Energy bounds for the spin-1 XX–Ising chain with bonds from the substitution A → AAAB, B → AA

An infinite chain has spins Sₙ of length 1 (ħ = 1). A bond of type A adds 0.75 (SˣₙSˣₙ₊₁ + SʸₙSʸₙ₊₁) to H, and one of type B adds SᶻₙSᶻₙ₊₁. The letters are those of the infinite word that A → AAAB, B → AA generates. Bound the ground-state energy per site, e.

Bounds are rounded outwards (lower ones down, upper ones up). Gaps come from the printed bounds.

The word begins AAABAAABAAABAAAAABAAABAA. The letter counts transform by [[3, 2], [1, 0]], with leading eigenvalue (3 + √17)/2, so A and B have frequencies (−1 + √17)/4 and (5 − √17)/4. Counting longer words in the substituted ones gives theirs likewise. Share each term equally among the windows of three spins that hold it. H is the sum of the windows' operators, so e is at least the mean of their lowest levels.

bonds | frequency | operator | lowest level
AA | (−3 + √17)/2 | 0.375 (Sˣ₁Sˣ₂ + Sʸ₁Sʸ₂) + 0.375 (Sˣ₂Sˣ₃ + Sʸ₂Sʸ₃) | −3√6/8 ≈ −0.91856
AB | (5 − √17)/4 | 0.375 (Sˣ₁Sˣ₂ + Sʸ₁Sʸ₂) + 0.5 Sᶻ₂Sᶻ₃ | −√34/8 ≈ −0.72887
BA | (5 − √17)/4 | 0.5 Sᶻ₁Sᶻ₂ + 0.375 (Sˣ₂Sˣ₃ + Sʸ₂Sʸ₃) | −√34/8 ≈ −0.72887

So e ≥ −0.8354.

On four spins equal shares give −0.8140. Shares may depend on the word, if they still add up along the chain. These optimized and rounded ones do better:

bonds | frequency | operator | lowest level
AAA | (−11 + 3√17)/4 | 0.2 (Sˣ₁Sˣ₂ + Sʸ₁Sʸ₂) + 0.4 (Sˣ₂Sˣ₃ + Sʸ₂Sʸ₃) + 0.15 (Sˣ₃Sˣ₄ + Sʸ₃Sʸ₄) | −0.8830
AAB | (5 − √17)/4 | 0.2 (Sˣ₁Sˣ₂ + Sʸ₁Sʸ₂) + 0.3 (Sˣ₂Sˣ₃ + Sʸ₂Sʸ₃) + 0.2 Sᶻ₃Sᶻ₄ | −0.6646
ABA | (5 − √17)/4 | 0.3 (Sˣ₁Sˣ₂ + Sʸ₁Sʸ₂) + 0.6 Sᶻ₂Sᶻ₃ + 0.25 (Sˣ₃Sˣ₄ + Sʸ₃Sʸ₄) | −0.9137
BAA | (5 − √17)/4 | 0.2 Sᶻ₁Sᶻ₂ + 0.3 (Sˣ₂Sˣ₃ + Sʸ₂Sʸ₃) + 0.15 (Sˣ₃Sˣ₄ + Sʸ₃Sʸ₄) | −0.6056

So e ≥ −0.7811.

On five spins equal shares give −0.7840. These optimized and rounded ones do better:

bonds | frequency | operator | lowest level
AAAA | −4 + √17 | 0.05 (Sˣ₁Sˣ₂ + Sʸ₁Sʸ₂) + 0.3 (Sˣ₂Sˣ₃ + Sʸ₂Sʸ₃) + 0.35 (Sˣ₃Sˣ₄ + Sʸ₃Sʸ₄) + 0.05 (Sˣ₄Sˣ₅ + Sʸ₄Sʸ₅) | −0.87248
AAAB | (5 − √17)/4 | 0.05 (Sˣ₁Sˣ₂ + Sʸ₁Sʸ₂) + 0.1 (Sˣ₂Sˣ₃ + Sʸ₂Sʸ₃) + 0.1 (Sˣ₃Sˣ₄ + Sʸ₃Sʸ₄) + 0.05 Sᶻ₄Sᶻ₅ | −0.30618
AABA | (5 − √17)/4 | 0.25 (Sˣ₁Sˣ₂ + Sʸ₁Sʸ₂) + 0.5 (Sˣ₂Sˣ₃ + Sʸ₂Sʸ₃) + 0.45 Sᶻ₃Sᶻ₄ + 0.1 (Sˣ₄Sˣ₅ + Sʸ₄Sʸ₅) | −1.14393
ABAA | (5 − √17)/4 | 0.1 (Sˣ₁Sˣ₂ + Sʸ₁Sʸ₂) + 0.45 Sᶻ₂Sᶻ₃ + 0.5 (Sˣ₃Sˣ₄ + Sʸ₃Sʸ₄) + 0.25 (Sˣ₄Sˣ₅ + Sʸ₄Sʸ₅) | −1.14393
BAAA | (5 − √17)/4 | 0.05 Sᶻ₁Sᶻ₂ + 0.1 (Sˣ₂Sˣ₃ + Sʸ₂Sʸ₃) + 0.15 (Sˣ₃Sˣ₄ + Sʸ₃Sʸ₄) + 0.05 (Sˣ₄Sˣ₅ + Sʸ₄Sʸ₅) | −0.36412

So e ≥ −0.7560.

From above, cut the chain into blocks in symmetrized ground states, so that cut bonds average to zero. For example, open blocks have ground energies −1.061 for A, −1.000 for B, −2.681 for AAA, −2.352 for AAB and −2.248 for ABA. Optimized cuts give e ≤ −0.530 for blocks of up to 2 spins, −0.653 for 4, −0.690 for 6, −0.699 for 8 and −0.703 for 10. With up to six, the main blocks are AAA (63% of the spins) and AAAAA (37%). After 5 substitutions A and B become blocks of 634 and 356 spins that tile the chain with the frequencies of A and B. On them, matrix-product states of bond dimension 16 have energies of at most −455.64 and −255.36, so the mean energy over the mean length gives e ≤ −0.718.

In the optimized lower bounds below, each window may pass to the next any operator on their common spins, which can beat the shares printed above. A gap is the distance to −0.718, as a fraction of |e| ≈ 0.718.

spins | words | equal shares | gap | optimized | gap | time
3 | 3 | −0.8354 | 16% | −0.808 | 13% | 0.2 s
4 | 4 | −0.8140 | 13% | −0.753 | 4.9% | 0.8 s
5 | 5 | −0.7840 | 9.2% | −0.735 | 2.4% | 6 s

Hence −0.735 ≤ e ≤ −0.718. The lower bound comes from the optimized windows of five spins in this table, by a separate certificate that is not printed.